A lower bound worked in full for Cl₃⁺, (4e, 4o)

The model geometry is C2v, with these bond lengths in Å: Cl1–Cl2, Cl2–Cl3 2.03. Angle: Cl1–Cl2–Cl3 109°. H is the Coulomb Hamiltonian of 4 electrons in the 4 natural orbitals of a ¹A₁ CASSCF/cc-pVTZ solution, with 23 inner orbitals (10 a₁, 2 a₂, 4 b₁, 7 b₂) kept full.

Orbitals (C2v labels; main atomic weights):
1 (b₂): σ(Cl–Cl); Cl1/Cl3 3p 47%, Cl2 3p 47%
2 (a₁): σ(Cl–Cl); Cl2 3p 56%, Cl1/Cl3 3p 37%
3 (a₁): σ*(Cl–Cl); Cl1/Cl3 3p 59%, Cl2 3p 27%
4 (b₂): σ*(Cl–Cl); Cl1/Cl3 3p 52%, Cl2 3p 39%

With E_pq = Σ_σ a†_pσ a_qσ, and leaving out the constant energy of the nuclei and inner orbitals, H = Σ h_pq E_pq + ½ Σ (pq|rs)(E_pq E_rs − δ_qr E_ps). The integrals below, rounded to whole millihartrees (mEh), define this finite model, whose lower bounds say nothing about the continuum. Those not related to them by permutation symmetry are zero.
h₁₁ = −1979, h₂₂ = −2007, h₃₃ = −1579, h₄₄ = −1520, h₁₄ = 198, h₂₃ = −213
(11|11) = 395, (22|22) = 413, (33|33) = 410, (44|44) = 405, (11|22) = 381, (11|33) = 378, (11|44) = 392, (22|33) = 399, (22|44) = 380, (33|44) = 385
(12|12) = 77, (13|13) = 56, (14|14) = 100, (23|23) = 100, (24|24) = 40, (34|34) = 93
(11|14) = −56, (11|23) = 44, (12|13) = −40, (12|24) = 28, (12|34) = −79, (13|24) = −46, (13|34) = 53, (14|22) = −55, (14|23) = −83, (14|33) = −29, (14|44) = −57, (22|23) = 78, (23|33) = 52, (23|44) = 43, (24|34) = −39

Enclose its lowest singlet energy E by a trial state and a certificate short enough to check.

Energy bounds are rounded outwards (lower ones down, upper ones up), and floors on eigenvalues and the certificate's constant are rounded down. Gaps come from the printed energies.

The determinant Φ with occupations |2200⟩ has E₀ = 2h₁₁ + 2h₂₂ + (11|11) + (22|22) + 4(11|22) − 2(12|12) = −5794. These orthogonal functions have its spin:
E₃₂E₄₁Φ, with squared norm 4 and coupling to Φ −2(13|24) + 4(14|23) = −240
E₃₂²Φ/2, with coupling to Φ (23|23) = 100, lies −2h₂₂ + 2h₃₃ − (22|22) + (33|33) − 4(11|22) + 4(11|33) + 2(12|12) − 2(13|13) = 883 above it
E₄₁²Φ/2, with coupling to Φ (14|14) = 100
E₃₁²Φ/2, with coupling to Φ (13|13) = 56
E₄₂²Φ/2, with coupling to Φ (24|24) = 40
On Φ and these, H − E₀ has the lower triangle [0; −240, 4364; 100, −174, 883; 100, −174, 0, 998; 56, 250, 77, 93, 841; 40, 250, 93, 77, 0, 964]. The coefficients 1, 0.05, −0.09, −0.08, −0.06, −0.04 give E ≤ −5794 − 35.5557/1.0297 ≤ −5828.53. Full CI, which is numerically exact, gives E ≤ −5840.194, so the correlation energy E₀ − E is 46.194 mEh.

On 4 electrons, H is a sum over pairs of K = (h + h′)/3 + v, where h and h′ act on the pair's two electrons and v is their repulsion. A singlet has on average 3 singlet and 3 triplet pairs. Each costs at least K's lowest eigenvalue for its spin (the D condition). The normalized pair 11 has 2×(−1979)/3 + 395 = −924.3, and 12 has (−1979 − 2007)/3 + 381 ± 77. Here are K's blocks, as rounded lower triangles, each with a floor on its eigenvalues that was proved by exact elimination.
Singlet 11, 14, 22, 23, 33, 44: [−924.3; 14.1, −674.3; 77.0, 39.6, −925.0; −56.6, −125.0, 9.9, −696.3; 56.0, 75.0, 100.0, −26.9, −642.7; 100.0, 12.7, 40.0, −55.2, 93.0, −608.3] ≥ −1019.3
Singlet 12, 13, 24, 34: [−870.7; −67.0, −752.0; 39.0, −162.0, −755.7; −129.0, 90.0, −67.0, −555.0] ≥ −932.6
Triplet 12, 13, 24, 34: [−1024.7; 13.0, −864.0; 17.0, 4.0, −835.7; 37.0, 16.0, 11.0, −741.0] ≥ −1031.4
Triplet 14, 23: [−874.3; −33.0, −896.3] ≥ −920.2
So E ≥ −3×1019.3 − 3×1031.4 = −6152.1, a gap of 675% of the correlation energy.

Holes give the Q condition. The full shell has the Fock elements F₁₁ = −1979 + 395 + 2×381 − 77 + 2×378 − 56 + 2×392 − 100 = 485, F₂₂ = −2007 + 413 + 2×381 − 77 + 2×399 − 100 + 2×380 − 40 = 509, F₃₃ = −1579 + 410 + 2×378 − 56 + 2×399 − 100 + 2×385 − 93 = 906, F₄₄ = −1520 + 405 + 2×392 − 100 + 2×380 − 40 + 2×385 − 93 = 966, F₁₄ = −164 and F₂₃ = 170, and the energy tr(h + F) = −4219. Its 4 holes have −F for h and the same repulsion, and form 3 singlet and 3 triplet pairs.
Singlet 11, 14, 22, 23, 33, 44: [71.7; −1.9, 8.3; 77.0, 39.6, 73.7; −56.6, −125.0, 30.2, 27.3; 56.0, 75.0, 100.0, −6.6, −194.0; 100.0, −3.3, 40.0, −55.2, 93.0, −239.0] ≥ −333.9
Singlet 12, 13, 24, 34: [126.7; −52.7, −29.7; 27.7, −162.0, −71.7; −129.0, 78.7, −52.7, −146.0] ≥ −220.5
Triplet 12, 13, 24, 34: [−27.3; 27.3, −141.7; 28.3, 4.0, −151.7; 37.0, 27.3, 25.3, −332.0] ≥ −341.9
Triplet 14, 23: [−191.7; −33.0, −172.7] ≥ −216.6
So E ≥ −4219 − 3×333.9 − 3×341.9 = −6246.4, a gap of 879%.

Subtracting squares first does better. Let γ_pq = ⟨E_pq⟩ and Γ_pq,rs = Σ_στ ⟨a†_pσ a†_qτ a_sτ a_rσ⟩ = Γ_qp,sr = Γ_rs,pq in a real state, so that ⟨H⟩ = Σ h_pq γ_pq + ½ Σ (pr|qs) Γ_pq,rs. ‖B‖² is ⟨B†B⟩ summed over any spin components, P†_pq = a†_p↑a†_q↓ + a†_q↑a†_p↓ (one term if p = q), and σ_pq = a†_p σ a_q with Pauli's matrices.
s₁ = ‖P†₁₂ − 0.4P†₁₃ + 0.29P†₂₄ − 0.16P†₃₄‖² = 2.5394 − 1.16γ₁₁ − 1.0841γ₂₂ − 0.1856γ₃₃ − 0.1097γ₄₄ − 0.708γ₁₄ + 0.8928γ₂₃ + Γ₁₂,₁₂ + Γ₁₂,₂₁ + 0.16Γ₁₃,₁₃ + 0.16Γ₁₃,₃₁ + 0.0841Γ₂₄,₂₄ + 0.0841Γ₂₄,₄₂ + 0.0256Γ₃₄,₃₄ + 0.0256Γ₃₄,₄₃ − 0.8Γ₁₂,₁₃ + 0.58Γ₁₂,₂₄ − 0.8Γ₁₂,₃₁ − 0.32Γ₁₂,₃₄ + 0.58Γ₁₂,₄₂ − 0.32Γ₁₂,₄₃ − 0.232Γ₁₃,₂₄ + 0.128Γ₁₃,₃₄ − 0.232Γ₁₃,₄₂ + 0.128Γ₁₃,₄₃ − 0.0928Γ₂₄,₃₄ − 0.0928Γ₂₄,₄₃
s₂ = ‖P†₁₁ + 0.81P†₂₂ + 0.16P†₃₃ + 0.13P†₄₄‖² = 1.6986 − γ₁₁ − 0.6561γ₂₂ − 0.0256γ₃₃ − 0.0169γ₄₄ + 0.5Γ₁₁,₁₁ + 0.32805Γ₂₂,₂₂ + 0.0128Γ₃₃,₃₃ + 0.00845Γ₄₄,₄₄ + 0.81Γ₁₁,₂₂ + 0.16Γ₁₁,₃₃ + 0.13Γ₁₁,₄₄ + 0.1296Γ₂₂,₃₃ + 0.1053Γ₂₂,₄₄ + 0.0208Γ₃₃,₄₄
s₃ = ‖E₂₃ − 0.94E₁₄ + 0.22E₃₂ − 0.21E₄₁‖² = 0.0441γ₁₁ + 0.0484γ₂₂ + γ₃₃ + 0.8836γ₄₄ + 0.9277Γ₁₄,₄₁ + 1.0484Γ₂₃,₃₂ + 0.3948Γ₁₁,₄₄ − 0.8336Γ₁₂,₄₃ − 1.9724Γ₁₃,₄₂ + 0.44Γ₂₂,₃₃
s₄ = ‖P†₁₄ − 0.84P†₂₃ + 0.8P†₁₁ + 0.1P†₄₄‖² = 4.0612 − 1.64γ₁₁ − 0.7056γ₂₂ − 0.7056γ₃₃ − 1.01γ₄₄ − 1.8γ₁₄ + 0.32Γ₁₁,₁₁ + Γ₁₄,₁₄ + Γ₁₄,₄₁ + 0.7056Γ₂₃,₂₃ + 0.7056Γ₂₃,₃₂ + 0.005Γ₄₄,₄₄ + 1.6Γ₁₁,₁₄ − 1.344Γ₁₁,₂₃ + 0.08Γ₁₁,₄₄ − 1.68Γ₁₄,₂₃ − 1.68Γ₁₄,₃₂ + 0.2Γ₁₄,₄₄ − 0.168Γ₂₃,₄₄
s₅ = ‖P†₂₂ + 0.92P†₁₄ + 0.13P†₃₃‖² = 2.7097 − 0.8464γ₁₁ − γ₂₂ − 0.0169γ₃₃ − 0.8464γ₄₄ + 0.8464Γ₁₄,₁₄ + 0.8464Γ₁₄,₄₁ + 0.5Γ₂₂,₂₂ + 0.00845Γ₃₃,₃₃ + 1.84Γ₁₄,₂₂ + 0.2392Γ₁₄,₃₃ + 0.13Γ₂₂,₃₃
s₆ = ‖E₂₄ − 0.91E₁₃ − 0.1E₃₁ + 0.06E₄₂‖² = 0.01γ₁₁ + 0.0036γ₂₂ + 0.8281γ₃₃ + γ₄₄ + 0.8381Γ₁₃,₃₁ + 1.0036Γ₂₄,₄₂ + 0.182Γ₁₁,₃₃ − 0.3092Γ₁₂,₃₄ − 1.832Γ₁₄,₃₂ + 0.12Γ₂₂,₄₄
s₇ = ‖σ₁₄ − 0.66σ₂₃ − 0.16σ₄₁ + 0.15σ₃₂‖² = 0.0768γ₁₁ + 0.0675γ₂₂ + 1.3068γ₃₃ + 3γ₄₄ − 2.0512Γ₁₄,₁₄ − 1.0256Γ₁₄,₄₁ − 0.9162Γ₂₃,₂₃ − 0.4581Γ₂₃,₃₂ + 0.96Γ₁₁,₄₄ − 1.0224Γ₁₂,₃₄ − 0.5112Γ₁₂,₄₃ + 2.736Γ₁₃,₂₄ + 1.368Γ₁₃,₄₂ + 0.594Γ₂₂,₃₃
s₈ = ‖E₃₄ − 0.88E₂₁ + 0.48E₁₃‖² = 0.7744γ₁₁ + 0.2304γ₃₃ + γ₄₄ + 0.7744Γ₁₂,₂₁ + 0.2304Γ₁₃,₃₁ + Γ₃₄,₄₃ − 0.8448Γ₁₁,₂₃ − 1.76Γ₁₃,₂₄ + 0.96Γ₁₄,₃₃
s₉ = ‖σ₃₄ − 0.94σ₁₂ + 0.84σ₄₃ − 0.64σ₂₁‖² = 1.2288γ₁₁ + 2.6508γ₂₂ + 2.1168γ₃₃ + 3γ₄₄ − 2.5864Γ₁₂,₁₂ − 1.2932Γ₁₂,₂₁ − 3.4112Γ₃₄,₃₄ − 1.7056Γ₃₄,₄₃ − 3.6096Γ₁₁,₂₂ + 2.8592Γ₁₃,₂₄ + 5.7184Γ₁₃,₄₂ + 2.9552Γ₁₄,₂₃ + 5.9104Γ₁₄,₃₂ − 5.04Γ₃₃,₄₄
s₁₀ = ‖E₁₄ + 0.94E₂₃ + 0.02E₃₂ + 0.02E₄₁‖² = 0.0004γ₁₁ + 0.0004γ₂₂ + 0.8836γ₃₃ + γ₄₄ + 1.0004Γ₁₄,₄₁ + 0.884Γ₂₃,₃₂ + 0.04Γ₁₁,₄₄ + 0.0776Γ₁₂,₄₃ + 1.8808Γ₁₃,₄₂ + 0.0376Γ₂₂,₃₃

In ⟨H⟩ − 81s₁ − 113s₂ − 127.4s₃ − 29s₄ − 25s₅ − 88s₆ − 11s₇ − 33.8s₈ − 5s₉ − 9s₁₀, these coefficients change:
constant: −2.5394×81 − 1.6986×113 − 4.0612×29 − 2.7097×25 ≥ −583.16
γ₁₁: −1979 + 1.16×81 + 113 − 0.0441×127.4 + 1.64×29 + 0.8464×25 − 0.01×88 − 0.0768×11 − 0.7744×33.8 − 1.2288×5 − 0.0004×9 ≈ −1742.99
γ₂₂: −2007 + 1.0841×81 + 0.6561×113 − 0.0484×127.4 + 0.7056×29 + 25 − 0.0036×88 − 0.0675×11 − 2.6508×5 − 0.0004×9 ≈ −1820.07
γ₃₃: −1579 + 0.1856×81 + 0.0256×113 − 127.4 + 0.7056×29 + 0.0169×25 − 0.8281×88 − 1.3068×11 − 0.2304×33.8 − 2.1168×5 − 0.8836×9 ≈ −1781.16
γ₄₄: −1520 + 0.1097×81 + 0.0169×113 − 0.8836×127.4 + 1.01×29 + 0.8464×25 − 88 − 3×11 − 33.8 − 3×5 − 9 ≈ −1750.13
γ₁₄: 396 + 0.708×81 + 1.8×29 ≈ 505.55
γ₂₃: −426 − 0.8928×81 ≈ −498.32
Γ₁₁,₁₁: 197.5 − 0.5×113 − 0.32×29 = 131.72
Γ₁₂,₁₂: 381 − 81 + 2.5864×5 ≈ 312.93
Γ₁₂,₂₁: 77 − 81 − 0.7744×33.8 + 1.2932×5 ≈ −23.71
Γ₁₃,₁₃: 378 − 0.16×81 = 365.04
Γ₁₃,₃₁: 56 − 0.16×81 − 0.8381×88 − 0.2304×33.8 ≈ −38.5
Γ₁₄,₁₄: 392 − 29 − 0.8464×25 + 2.0512×11 ≈ 364.4
Γ₁₄,₄₁: 100 − 0.9277×127.4 − 29 − 0.8464×25 + 1.0256×11 − 1.0004×9 ≈ −66.07
Γ₂₂,₂₂: 206.5 − 0.32805×113 − 0.5×25 ≈ 156.93
Γ₂₃,₂₃: 399 − 0.7056×29 + 0.9162×11 ≈ 388.62
Γ₂₃,₃₂: 100 − 1.0484×127.4 − 0.7056×29 + 0.4581×11 − 0.884×9 ≈ −56.95
Γ₂₄,₂₄: 380 − 0.0841×81 ≈ 373.19
Γ₂₄,₄₂: 40 − 0.0841×81 − 1.0036×88 ≈ −55.13
Γ₃₃,₃₃: 205 − 0.0128×113 − 0.00845×25 ≈ 203.34
Γ₃₄,₃₄: 385 − 0.0256×81 + 3.4112×5 ≈ 399.98
Γ₃₄,₄₃: 93 − 0.0256×81 − 33.8 + 1.7056×5 ≈ 65.65
Γ₄₄,₄₄: 202.5 − 0.00845×113 − 0.005×29 ≈ 201.4
Γ₁₁,₁₄: −112 − 1.6×29 = −158.4
Γ₁₁,₂₂: 77 − 0.81×113 + 3.6096×5 ≈ 3.52
Γ₁₁,₂₃: −80 + 1.344×29 + 0.8448×33.8 ≈ −12.47
Γ₁₁,₃₃: 56 − 0.16×113 − 0.182×88 ≈ 21.9
Γ₁₁,₄₄: 100 − 0.13×113 − 0.3948×127.4 − 0.08×29 − 0.96×11 − 0.04×9 ≈ 21.77
Γ₁₂,₁₃: 88 + 0.8×81 = 152.8
Γ₁₂,₂₄: 56 − 0.58×81 = 9.02
Γ₁₂,₃₁: −80 + 0.8×81 = −15.2
Γ₁₂,₃₄: −92 + 0.32×81 + 0.3092×88 + 1.0224×11 ≈ −27.62
Γ₁₂,₄₂: −110 − 0.58×81 = −156.98
Γ₁₂,₄₃: −166 + 0.32×81 + 0.8336×127.4 + 0.5112×11 − 0.0776×9 ≈ −28.95
Γ₁₃,₂₄: −158 + 0.232×81 − 2.736×11 + 1.76×33.8 − 2.8592×5 ≈ −124.11
Γ₁₃,₃₄: 106 − 0.128×81 ≈ 95.63
Γ₁₃,₄₂: −166 + 0.232×81 + 1.9724×127.4 − 1.368×11 − 5.7184×5 − 1.8808×9 ≈ 43.51
Γ₁₃,₄₃: −58 − 0.128×81 ≈ −68.37
Γ₁₄,₂₂: 56 − 1.84×25 = 10
Γ₁₄,₂₃: −158 + 1.68×29 − 2.9552×5 ≈ −124.06
Γ₁₄,₃₂: −92 + 1.68×29 + 1.832×88 − 5.9104×5 ≈ 88.38
Γ₁₄,₃₃: 106 − 0.2392×25 − 0.96×33.8 ≈ 67.57
Γ₁₄,₄₄: −114 − 0.2×29 = −119.8
Γ₂₂,₃₃: 100 − 0.1296×113 − 0.44×127.4 − 0.13×25 − 0.594×11 − 0.0376×9 ≈ 19.18
Γ₂₂,₄₄: 40 − 0.1053×113 − 0.12×88 ≈ 17.54
Γ₂₃,₄₄: −78 + 0.168×29 ≈ −73.13
Γ₂₄,₃₄: 86 + 0.0928×81 ≈ 93.52
Γ₂₄,₄₃: −78 + 0.0928×81 ≈ −70.48
Γ₃₃,₄₄: 93 − 0.0208×113 + 5.04×5 ≈ 115.85
Sharing each, unrounded, among its equal moments gives new integrals, and a new K.
Singlet 11, 14, 22, 23, 33, 44: [−898.55; 7.15, −866.04; 3.52, 7.07, −899.52; −8.82, −17.84, −7.15, −868.74; 21.90, 47.78, 19.18, −43.92, −780.76; 21.77, 34.45, 17.54, −51.71, 115.85, −763.95] ≥ −902.67
Singlet 12, 13, 24, 34: [−898.46; −14.25, −848.18; 10.28, −40.30, −872.01; −28.29, 97.89, −71.54, −711.46] ≥ −902.68
Triplet 12, 13, 24, 34: [−851.04; 0.95, −771.17; −1.26, −83.81, −761.75; 0.67, −2.26, −1.05, −842.77] ≥ −851.12
Triplet 14, 23: [−733.90; −106.22, −754.85] ≥ −851.12
So E ≥ −583.16 − 3×902.68 − 3×851.12 = −5844.56, a gap of 9.5%, and with the short trial state −5844.56 ≤ E ≤ −5828.53.

What each square buys, with the weights optimized afresh each time:
square | E ≥ with those up to it | E ≥ with all but it
s₁ | −6030.8 | −5966.7
s₂ | −5922.7 | −5986.6
s₃ | −5898.9 | −5903.5
s₄ | −5875.1 | −5862.7
s₅ | −5866.4 | −5861.6
s₆ | −5858.6 | −5851.9
s₇ | −5855.6 | −5848.8
s₈ | −5853.0 | −5855.6
s₉ | −5844.9 | −5853.0
s₁₀ | −5844.3 | −5844.9

A semidefinite program over all squares of aa, a†a† and a†a (DQG) certifies −5841.340 (a gap of 2.5%, in 0.06 s). Adding T1 and T2′, the sums of two squares of cubic operators whose three-electron terms cancel, gives −5840.216 (a gap of 0.048%, in 0.2 s).